Order of two Bloch levels at k = (0, 1/2, 1) in a rhombohedral lattice with space group R3̄

A particle in the infinite continuum has H = −∇² + V, with

V = −0.2 C₁ − 0.2 C₂
C₁ = cos(x + z) + cos(y − z) + cos(x − y − z)
C₂ = cos(3x − 2y − z) + cos(2x + y + z) + cos(x − 3y + z)

The coordinates are the phases bᵢ·r of the conventional cell's reciprocal basis, so ∇² = ∂x² + ∂x∂y + ∂y² + 0.25∂z², with energies in units of ħ²b₁²/2m. Reciprocal vectors G = (h, j, l) have integer entries with j + l − h divisible by 3, and |G|² = h² + hj + j² + 0.25l².

At Bloch vector k = (0, 1/2, 1), sector A is odd under (x, y, z) → (−x, −y, −z). Sector B is even under (−x, −y, −z). Bound their lowest levels, E_A and E_B, and Δ = E_B − E_A.

Bounds and percentage ranges are rounded outwards (lower limits down, upper ones up). Percentages and bounds on Δ come from the printed numbers.

Term by term, V ≥ v = −(0.2×3 + 0.2×3) = −1.2.

Sector A has symmetrized waves of kinetic energy 0.5, 0.75, 1.25, …, of which 22 are needed.

function | kinetic energy t | mean square
f₁ = sin(y/2 + z) | 0.5 | 1/2
f₂ = sin(y/2 − 2z) | 1.25 | 1/2
f₃ = sin(x + y/2 − z) | 2 | 1/2
f₄ = sin(x − 3y/2 + z) | 2 | 1/2
f₅ = sin(3y/2) | 2.25 | 1/2
f₆ = sin(x + y/2 + 2z) | 2.75 | 1/2
f₇ = sin(x − 3y/2 − 2z) | 2.75 | 1/2
f₈ = sin(x − y/2 + 3z) | 3 | 1/2
f₉ = sin(x − y/2 − 3z) | 3 | 1/2
f₁₀ = sin(3y/2 − 3z) | 4.5 | 1/2
f₁₁ = sin(x − 5y/2 − z) | 5 | 1/2
f₁₂ = sin(2x + y/2) | 5.25 | 1/2
f₁₃ = sin(x − 5y/2 + 2z) | 5.75 | 1/2
f₁₄ = sin(3x − 3y/2) | 6.75 | 1/2
f₁₅ = sin(2x + y/2 + 3z) | 7.5 | 1/2
f₁₆ = sin(3x − 5y/2 + z) | 8 | 1/2
f₁₇ = sin(3x − 5y/2 − 2z) | 8.75 | 1/2
f₁₈ = sin(3x − 3y/2 − 3z) | 9 | 1/2
f₁₉ = sin(2x + 3y/2 − z) | 9.5 | 1/2
f₂₀ = sin(x − 7y/2) | 9.75 | 1/2
f₂₁ = sin(2x + 3y/2 + 2z) | 10.25 | 1/2
f₂₂ = sin(x − 7y/2 + 3z) | 12 | 1/2

C₁f₁ = −(1/2) f₂ + (1/2) f₅ + (1/2) f₆ − (1/2) f₇
C₂f₁ = −(1/2) f₁₂ + (1/2) f₁₃ + (1/2) f₁₄ − (1/2) f₁₇ − (1/2) f₂₀ + (1/2) f₂₁
Vf₁ = 0.1 f₂ − 0.1 f₅ − 0.1 f₆ + 0.1 f₇ + 0.1 f₁₂ − 0.1 f₁₃ − 0.1 f₁₄ + 0.1 f₁₇ + 0.1 f₂₀ − 0.1 f₂₁
C₁f₂ = −(1/2) f₁ + (1/2) f₃ − (1/2) f₄ − (1/2) f₈ + (1/2) f₉ + (1/2) f₁₀
C₂f₂ = (1/2) f₁₁ − (1/2) f₁₅ − (1/2) f₁₆ + (1/2) f₁₈ + (1/2) f₁₉ − (1/2) f₂₂
Vf₂ = 0.1 f₁ − 0.1 f₃ + 0.1 f₄ + 0.1 f₈ − 0.1 f₉ − 0.1 f₁₀ − 0.1 f₁₁ + 0.1 f₁₅ + 0.1 f₁₆ − 0.1 f₁₈ − 0.1 f₁₉ + 0.1 f₂₂

So f₁ has energy θ = 0.5, and squared couplings (after normalization) w₂ = 0.1² = 0.01, w₅ = 0.1² = 0.01, w₆ = 0.1² = 0.01, w₇ = 0.1² = 0.01, w₁₂ = 0.1² = 0.01, w₁₃ = 0.1² = 0.01, w₁₄ = 0.1² = 0.01, w₁₇ = 0.1² = 0.01, w₂₀ = 0.1² = 0.01 and w₂₁ = 0.1² = 0.01. Orthogonal to f₁ and f₂, H ≥ t + v ≥ 0.75 − 1.2 = −0.45. So E = −0.451 is a lower bound if the Schur complement of H − E on f₁ and f₂ is nonnegative. Each other function lowers that by at most the product of its couplings over t + v − E, which leaves 1/2 × [[a, b], [b, c]], with
a = 0.951 − 0.01/1.501 − 0.02/2.001 − 0.01/4.501 − 0.01/5.001 − 0.01/6.001 − 0.01/8.001 − 0.01/9.001 − 0.01/9.501 ≥ 0.925
c = 1.701 − 0.02/1.251 − 0.02/2.251 − 0.01/3.751 − 0.01/4.251 − 0.01/6.751 − 0.01/7.251 − 0.01/8.251 − 0.01/8.751 − 0.01/11.251 ≥ 1.665
b = 0.1
As a > 0 and ac ≥ b², E_A ≥ −0.451. From above, f₁ + u f₂ has energy (0.5 + 0.2 u + 1.25 u²)/(1 + u²), and u = −0.13 gives E_A ≤ 0.487.

Sector B starts at t = 0.5, 0.75, 1.25, …, of which 21 are needed.

function | t | mean square
g₁ = cos(y/2 + z) | 0.5 | 1/2
g₂ = cos(x − y/2) | 0.75 | 1/2
g₃ = cos(y/2 − 2z) | 1.25 | 1/2
g₄ = cos(x + y/2 − z) | 2 | 1/2
g₅ = cos(x − 3y/2 + z) | 2 | 1/2
g₆ = cos(3y/2) | 2.25 | 1/2
g₇ = cos(x + y/2 + 2z) | 2.75 | 1/2
g₈ = cos(x − 3y/2 − 2z) | 2.75 | 1/2
g₉ = cos(2x − y/2 + z) | 3.5 | 1/2
g₁₀ = cos(2x − 3y/2 − z) | 3.5 | 1/2
g₁₁ = cos(x + 3y/2 + z) | 5 | 1/2
g₁₂ = cos(2x + y/2) | 5.25 | 1/2
g₁₃ = cos(x − 5y/2 + 2z) | 5.75 | 1/2
g₁₄ = cos(5y/2 − z) | 6.5 | 1/2
g₁₅ = cos(3x − 3y/2) | 6.75 | 1/2
g₁₆ = cos(3x − 5y/2 − 2z) | 8.75 | 1/2
g₁₇ = cos(2x − 7y/2 + z) | 9.5 | 1/2
g₁₈ = cos(x − 7y/2) | 9.75 | 1/2
g₁₉ = cos(2x + 3y/2 + 2z) | 10.25 | 1/2
g₂₀ = cos(3x + y/2 + z) | 11 | 1/2
g₂₁ = cos(4x − 5y/2 − z) | 12.5 | 1/2

C₁g₁ = g₂ + (1/2) g₃ + (1/2) g₆ + (1/2) g₇ + (1/2) g₈
C₂g₁ = (1/2) g₁₂ + (1/2) g₁₃ + (1/2) g₁₅ + (1/2) g₁₆ + (1/2) g₁₈ + (1/2) g₁₉
Vg₁ = −0.2 g₂ − 0.1 g₃ − 0.1 g₆ − 0.1 g₇ − 0.1 g₈ − 0.1 g₁₂ − 0.1 g₁₃ − 0.1 g₁₅ − 0.1 g₁₆ − 0.1 g₁₈ − 0.1 g₁₉
C₁g₂ = g₁ + (1/2) g₄ + (1/2) g₅ + (1/2) g₉ + (1/2) g₁₀
C₂g₂ = (1/2) g₁₀ + (1/2) g₁₁ + (1/2) g₁₄ + (1/2) g₁₇ + (1/2) g₂₀ + (1/2) g₂₁
Vg₂ = −0.2 g₁ − 0.1 g₄ − 0.1 g₅ − 0.1 g₉ − 0.2 g₁₀ − 0.1 g₁₁ − 0.1 g₁₄ − 0.1 g₁₇ − 0.1 g₂₀ − 0.1 g₂₁

Here θ = 0.5, and w₂ = 0.2² = 0.04, w₃ = 0.1² = 0.01, w₆ = 0.1² = 0.01, w₇ = 0.1² = 0.01, w₈ = 0.1² = 0.01, w₁₂ = 0.1² = 0.01, w₁₃ = 0.1² = 0.01, w₁₅ = 0.1² = 0.01, w₁₆ = 0.1² = 0.01, w₁₈ = 0.1² = 0.01 and w₁₉ = 0.1² = 0.01. Keeping g₁ and g₂, with E = 0.023 below 1.25 − 1.2:
a = 0.477 − 0.01/0.027 − 0.01/1.027 − 0.02/1.527 − 0.01/4.027 − 0.01/4.527 − 0.01/5.527 − 0.01/7.527 − 0.01/8.527 − 0.01/9.027 ≥ 0.0736
c = 0.727 − 0.02/0.777 − 0.05/2.277 − 0.01/3.777 − 0.01/5.277 − 0.01/8.277 − 0.01/9.777 − 0.01/11.277 ≥ 0.6716
b = −0.2
As a > 0 and ac ≥ b², E_B ≥ 0.023. From above, g₁ + u g₂ has energy (0.5 − 0.4 u + 0.75 u²)/(1 + u²), and u = 0.55 gives E_B ≤ 0.390.

So far −0.464 ≤ Δ ≤ 0.841, which leaves the order open. Now let P project on a sector's n functions of least kinetic energy, listed above or not. Ritz's upper bound ignores the rest. Schur's lower bound keeps the couplings to them, but lowers V to −1.2 among them. Aronszajn's lowers W = V + 1.2 ≥ 0 to WP(PWP)⁻¹PW, and also bounds the second level, which Temple's inequality needs.

sector | n | Ritz (upper) | Schur | Aronszajn | Temple | (upper − best lower)/splitting | time
A | 1 | 0.50 | −0.46 | −0.46 | no bound | 850% | 5 ms
A | 3 | 0.487 | 0.440 | 0.442 | −0.142 | 40% | 5 ms
A | 8 | 0.473 | 0.460 | 0.460 | 0.222 | 12% | 5 ms
A | 19 | 0.473 | 0.461 | 0.461 | 0.231 | 11% | 7 ms
A | 43 | 0.4653 | 0.4628 | 0.4628 | 0.3854 | 2.2% | 13 ms
A | 98 | 0.463149 | 0.463137 | 0.463137 | 0.462457 | 0.011% | 38 ms
A | 191 | 0.46313923 | 0.46313825 | 0.46313825 | 0.46304716 | 0.00087% | 0.1 s
B | 1 | 0.50 | −0.50 | −0.46 | no bound | 850% | 4 ms
B | 3 | 0.381 | 0.326 | 0.329 | 0.074 | 46% | 4 ms
B | 8 | 0.365 | 0.345 | 0.346 | 0.195 | 17% | 5 ms
B | 19 | 0.359 | 0.348 | 0.348 | 0.228 | 9.7% | 7 ms
B | 43 | 0.3526 | 0.3498 | 0.3498 | 0.3010 | 2.5% | 13 ms
B | 98 | 0.350159 | 0.350141 | 0.350141 | 0.349582 | 0.016% | 39 ms
B | 191 | 0.35014362 | 0.35014265 | 0.35014265 | 0.35009224 | 0.00086% | 0.1 s

Hence −0.11299658 ≤ Δ ≤ −0.11299463, and B is lower. Among all the levels at this k (uncertified), E_A is band 2 and E_B is band 1.

First-order perturbation theory gives Δ = 0, missing the splitting. Second order gives 0.5 − 0.01/0.75 − 0.01/1.75 − 0.02/2.25 − 0.01/4.75 − 0.01/5.25 − 0.01/6.25 − 0.01/8.25 − 0.01/9.25 − 0.01/9.75 ≈ 0.4631346 for A, which is provably too low, by 0.0032% to 0.0041% of |Δ|. For B it gives 0.5 − 0.04/0.25 − 0.01/0.75 − 0.01/1.75 − 0.02/2.25 − 0.01/4.75 − 0.01/5.25 − 0.01/6.25 − 0.01/8.25 − 0.01/9.25 − 0.01/9.75 ≈ 0.3031346, which is provably too low, by about 42% of |Δ|.

Against E_B ≈ 0.35014, at n = 8 the Ritz value, 0.36433, is 0.01419 too high and the Schur bound, 0.34581, is 0.00433 too low. The omitted part of the state has mean kinetic energy 5.1 and mean potential −0.3 (uncertified), where the bound assumes −1.2. Giving every omitted function the least of their kinetic energies, 3, makes the Schur bound 0.31312, which multiplies its error by 8.5.